A quantum dot of 14 unit cubes in three layers

Layer 1:
· · · · ·
· A · · ·
B · · · ·
· · · · ·

Layer 2:
· · C · ·
D E F · ·
G H I J K
· · L · ·

Layer 3:
· · · · ·
· · · · ·
· · M · ·
· · N · ·

Layers are stacked along z, with x to the right and y up the page. Bound the lowest eigenvalue λ of the continuum −∇² in the union of A to N, with ψ = 0 on its surface. Then bound the probabilities of some well-occupied cubes.

Bounds, including those on probabilities, are rounded outwards (lower ones down, upper ones up). Gaps and the probabilities' ranges come from the printed bounds.

Enlarging the dot lowers λ, so the enclosing 5×4×3 box gives λ ≥ π²(1/25 + 1/16 + 1/9) ≥ 2.108. The ball of the same volume 14, with a radius just under 1.4952, lies lower too (Faber–Krahn), so λ ≥ π²/1.4952² ≥ 4.414. Along a wall-to-wall chord of length ℓ, the kinetic energy is at least π²/ℓ² per unit probability. Summed over the axis-parallel chords through a point, 1/ℓ² is 1/25 + 1/16 + 1/4 = 141/400 in I; 1/25 + 1/4 + 1/4 = 27/50 in G; 1/9 + 1/4 + 1/4 = 11/18 in E; 1/16 + 1/9 + 1 = 169/144 in F; 1/25 + 1/4 + 1 = 129/100 in H; 1/16 + 1/4 + 1 = 21/16 in L; and no less in A, B, C, D, J, K, M and N. So λ ≥ 141π²/400 ≥ 3.479.

A plane section, which costs at least its own lowest level (certified separately), can replace two of the chords. Each cube then pays for its section and for the chord normal to it.

normal | sections and their lower bounds | a cheapest cube | λ ≥
x | CFILMN 4.69; AEH, BDG 9.58; J, K 19.73 | I: 4.69 + π²/25 | 5.08
y | BGHIJKM 7.94; ADEF 8.10; LN 12.33; C 19.73 | I: 7.94 + π²/16 | 8.55
z | CDEFGHIJKL 3.27; MN 12.33; A, B 19.73 | E: 3.27 + π²/4 | 5.73

The inscribed 3×2×1 box DEFGHI gives λ ≤ 49π²/36 ≤ 13.44. A better trial state mixes the normalized ground states of four boxes, each extended by zero: u₁ on DEFGHI (3×2×1, level 13.44), u₂ on ILMN (1×2×2, level 14.81), u₃ on AE (1×1×2, level 22.21) and u₄ on BG (1×1×2, level 22.21). Where they overlap, (∫uᵢuⱼ, ∫∇uᵢ·∇uⱼ) is (0.0684, 0.0751) for u₁u₂; (0.258, 1.56) for u₁u₃; (0.129, 0.779) for u₁u₄. These are rounded to the safe side, and ψ = 10u₁ + 4u₂ + 2u₃ + u₄ has ∫ψ² ≥ 139.372 and ∫|∇ψ|² ≤ 1775.998, so λ ≤ 12.75.

Hersch's method gives each shared face its own number p, and adds p∫ψ² over that face to the energy on one side and −p∫ψ² on the other, which changes nothing in total. Each cube then separates into intervals with these Robin coefficients at their ends (∞ at walls), and λ is at least the lowest cube's level. The table gives each interval's two coefficients and its ground state, with rounded constants and coordinates measured within the cube, and adds up the exact levels, each rounded down.

cube | x ends: ground state | y | z | level ≥
A | (∞, ∞): sin(πx) | (∞, ∞): sin(πy) | (∞, −3): sinh(2.98z) | 9.86 + 9.86 − 8.91 = 10.81
B | (∞, ∞): sin(πx) | (∞, ∞): sin(πy) | (∞, −3): sinh(2.98z) | 9.86 + 9.86 − 8.91 = 10.81
C | (∞, ∞): sin(πx) | (−3, ∞): sinh(2.98(1−y)) | (∞, ∞): sin(πz) | 9.86 − 8.91 + 9.86 = 10.81
D | (∞, −1.4): sinh(1.14x) | (−0.2, ∞): sin(1.43(1−y)) | (∞, ∞): sin(πz) | −1.31 + 2.05 + 9.86 = 10.60
E | (1.4, 0.4): cos(1.19x − 0.87) | (0.2, ∞): sin(1.69(1−y)) | (3, ∞): sin(2.46(1−z)) | 1.41 + 2.85 + 6.03 = 10.29
F | (−0.4, ∞): sin(1.26(1−x)) | (−1.2, 3): sinh(1.07(1−y) + 0.37) | (∞, ∞): sin(πz) | 1.59 − 1.16 + 9.86 = 10.29
G | (∞, −0.4): sin(1.26x) | (∞, 0.2): sin(1.69y) | (3, ∞): sin(2.46(1−z)) | 1.59 + 2.85 + 6.03 = 10.47
H | (0.4, −1.1): cosh(1.20x + 0.35) | (∞, −0.2): sin(1.43y) | (∞, ∞): sin(πz) | −1.45 + 2.05 + 9.86 = 10.46
I | (1.1, 3): sin(1.65(1−x) + 0.50) | (1.8, 1.2): cos(1.53y − 0.87) | (∞, 2): sin(2.29z) | 2.73 + 2.34 + 5.23 = 10.30
J | (−3, 3): exp(−3x) | (∞, ∞): sin(πy) | (∞, ∞): sin(πz) | −9.00 + 9.86 + 9.86 = 10.72
K | (−3, ∞): sinh(2.98(1−x)) | (∞, ∞): sin(πy) | (∞, ∞): sin(πz) | −8.91 + 9.86 + 9.86 = 10.81
L | (∞, ∞): sin(πx) | (∞, −1.8): sinh(1.68y) | (∞, 0.6): sin(1.88z) | 9.86 − 2.82 + 3.53 = 10.57
M | (∞, ∞): sin(πx) | (1.2, ∞): sin(2.09(1−y)) | (−2, ∞): sinh(1.92(1−z)) | 9.86 + 4.37 − 3.67 = 10.56
N | (∞, ∞): sin(πx) | (∞, −1.2): sinh(0.790y) | (−0.6, ∞): sin(1.05(1−z)) | 9.86 − 0.63 + 1.10 = 10.33

Hence λ ≥ 10.29, set by E and F, which beats the planes' 8.55. Subdividing tightens this. Each row below uses the optimal p on its grid for the lower bound, and Rayleigh–Ritz with piecewise triquadratic functions for the upper one. Graded parts grow as 1:3:5 from both ends.

parts per side | numbers p | functions | lower | upper | gap/upper | time
1 | 16 | 33 | 10.40 | 11.95 | 13% | 10 ms
2 equal | 232 | 531 | 10.74 | 11.74 | 8.5% | 50 ms
4 equal | 2272 | 5607 | 11.14 | 11.62 | 4.1% | 0.3 s
4 graded | 2272 | 5607 | 11.27 | 11.59 | 2.8% | 0.4 s
6 graded | 8136 | 20603 | 11.40 | 11.57 | 1.5% | 3.1 s

Add a potential ±v where the ground state has probability P. As a trial state it gives λ(±v) ≤ λ ± vP, so with λ ≤ 11.57, Hersch's lower bounds on λ(+v) and λ(−v) confine P.

place | v | λ(+v) ≥ | λ(−v) ≥ | proved range of P | best trial state
I | 2 | 11.79 | 10.40 | 11.0% to 58.5% | 33.9%
E | 5 | 11.73 | 9.47 | 3.2% to 42.0% | 18.8%
H | 5 | 11.80 | 10.04 | 4.6% to 30.6% | 16.4%